A moment hierarchy for spins 5/2 on a polyhedron of 6 triangles, 6 quadrilaterals and 6 hexagons

All 23 sites have spin s = 5/2. H = Σ J Sᵢ·Sⱼ over 39 bonds:
J = 1 on the path 1–2–…–23, 1–13, 1–19, 2–7, 3–6, 4–6, 4–18, 5–17, 7–10, 8–16, 9–11, 10–12, 11–14, 14–21, 15–22, 18–23, 20–23, 21–23
It has 7.9×10¹⁷ states and 6 site symmetries. Enclose its ground-state energy E₀.

Bounds are rounded outwards (lower ones down, upper ones up). Gaps and percentages come from the printed bounds.

Luttinger–Tisza. As a matrix, J + diag(μ) ⪰ 0 for μ = 3 on {1,2,3,5,8,9,12,13,15,16,17,19,20,22}, 2 on {4,6,10,11,21,23} and 4 on {7,14,18}. Then H + ½Σ μSᵢ² is a sum of squares, and E₀ ≥ −½Σ μ s(s+1) = −½(14×3×8.75 + 6×2×8.75 + 3×4×8.75) ≥ −288.75. With s² instead, unentangled states have ⟨H⟩ ≥ −206.25.

Or split H into solvable pieces and their symmetry images, and add up the minima. S(A) sums the spins on the sites A:
  S₇·S(2,6,8,10) ≥ −(5/2)×(10 + 1) = −27.5; likewise S₁₄·S(11,13,15,21) and S₁₈·S(4,17,19,23)
  0.5 S₁·S(2,13,19) ≥ −0.5×(5/2)×(15/2 + 1) = −10.625; likewise S₁₆·S(8,15,17)
  0.5 S₃·S(2,4,6) ≥ −0.5×(5/2)×(15/2 + 1) = −10.625 [6 images]
  0.5 S₂·S(1,3) ≥ −0.5×(5/2)×(5 + 1) = −7.5; likewise S₈·S(9,16), S₁₃·S(1,12), S₁₅·S(16,22), S₁₇·S(5,16) and S₁₉·S(1,20)
  0.25 S(3,4,6)² ≥ 0.25×(1/2)×(3/2) = 0.1875; likewise S(4,5,6)², S(9,10,11)², S(10,11,12)², S(20,21,23)² and S(21,22,23)²
Pairs in several pieces get their full J: 2×0.5 = 1 on 1–2, 2–3, 3–4, 3–6, 4–6 (and pairs equivalent by symmetry). Subtract the squares' s(s+1) terms, 4.5×8.75 = 39.375. So E₀ ≥ −3×27.5 − 2×10.625 − 6×10.625 − 6×7.5 + 6×0.1875 − 39.375 = −250.75. Luttinger–Tisza's optimum would make S₇·S(2,6,8,10) ≈ −35.0, below its minimum.

Matrix-product states of spin 5/2 keeping 10, 30, 100 and 300 multiplets (73 s) certify E₀ ≤ −222.61, −226.13, −226.98 and −227.09. From below, minimize ⟨H⟩ over moments that obey ⟨O†O⟩ ≥ 0 for O in a growing span of operators, and two commutator conditions that any ground state meets. Quadratics are Sᵢ·Sⱼ, Sᵢ×Sⱼ and the symmetric traceless tensors SᵢᵃSⱼᵇ (also with i = j). Gaps are relative to the best trial energy, −227.09:
  the identity and the 23 spins, which is Luttinger–Tisza with the best μ (48 moments, <0.1 s): E₀ ≥ −288.75, gap 27%
  + quadratics on the 39 bonds (589 moments, 0.2 s): E₀ ≥ −229.15, gap 0.91%
  + ⟨[H, Sᵢ·Sⱼ×Sₖ]⟩ = 0 on connected sites, where it needs no new moments (589 moments, 0.2 s): no gain at this precision
  + ⟨[O†, [H, O]]⟩ ≥ 0 on bonds (602 moments, 0.4 s): no gain at this precision
So −9.964 ≤ E₀/23 ≤ −9.873. Entanglement gains at least −206.25 + 227.09 = 20.84, and the enclosure's width, 2.06, is 9.9% of that.

The quadratics gain 59.6 in reaching −229.15. That bound falls to −234.64 (9% of the gain lost) without Sᵢ·Sⱼ, falls to −279.40 (84% of the gain lost) without Sᵢ×Sⱼ and barely changes without the tensors.

Uncertified mean ⟨Sᵢ·Sⱼ⟩ in the last relaxation (trial state in brackets), for 57 of the 253 pairs:
  distance 1: −6.87 (−6.80) on 6 pairs like 1–2, −6.92 (−6.87) on 6 pairs like 2–3, −6.67 (−6.62) on 6 pairs like 2–7, −6.79 (−6.78) on 6 pairs like 3–4, −6.93 (−6.93) on 6 pairs like 3–6, 5.71 (5.90) on 3 pairs like 4–6, −6.87 (−6.79) on 6 pairs like 4–18
  distance 2: 5.97 (5.78) on 6 pairs like 1–3
  distance 3: −5.77 (−5.68) on 6 pairs like 1–4
  distance 4: 5.74 (5.58) on 6 pairs like 1–5
The pieces' gap of 10% arises as the trial state's unrounded correlations give S₇·S(2,6,8,10) ≈ −26.82 against −27.5, 0.5 S₁·S(2,13,19) ≈ −10.21 against −10.625, 0.5 S₃·S(2,4,6) ≈ −10.29 against −10.625, 0.5 S₂·S(1,3) ≈ −6.84 against −7.5 and 0.25 S(3,4,6)² ≈ 2.7 against 0.1875.

With ⟨H⟩ at most the trial energy, quadratics and commutators certify that in any ground state ⟨Sᵢ·Sⱼ⟩, averaged over the 3 pairs like 4–6, is in [2.41, 6.25], out of [−8.75, 6.25]. Likewise S(S+1) ≤ 75.3, so the total spin is at most 15/2.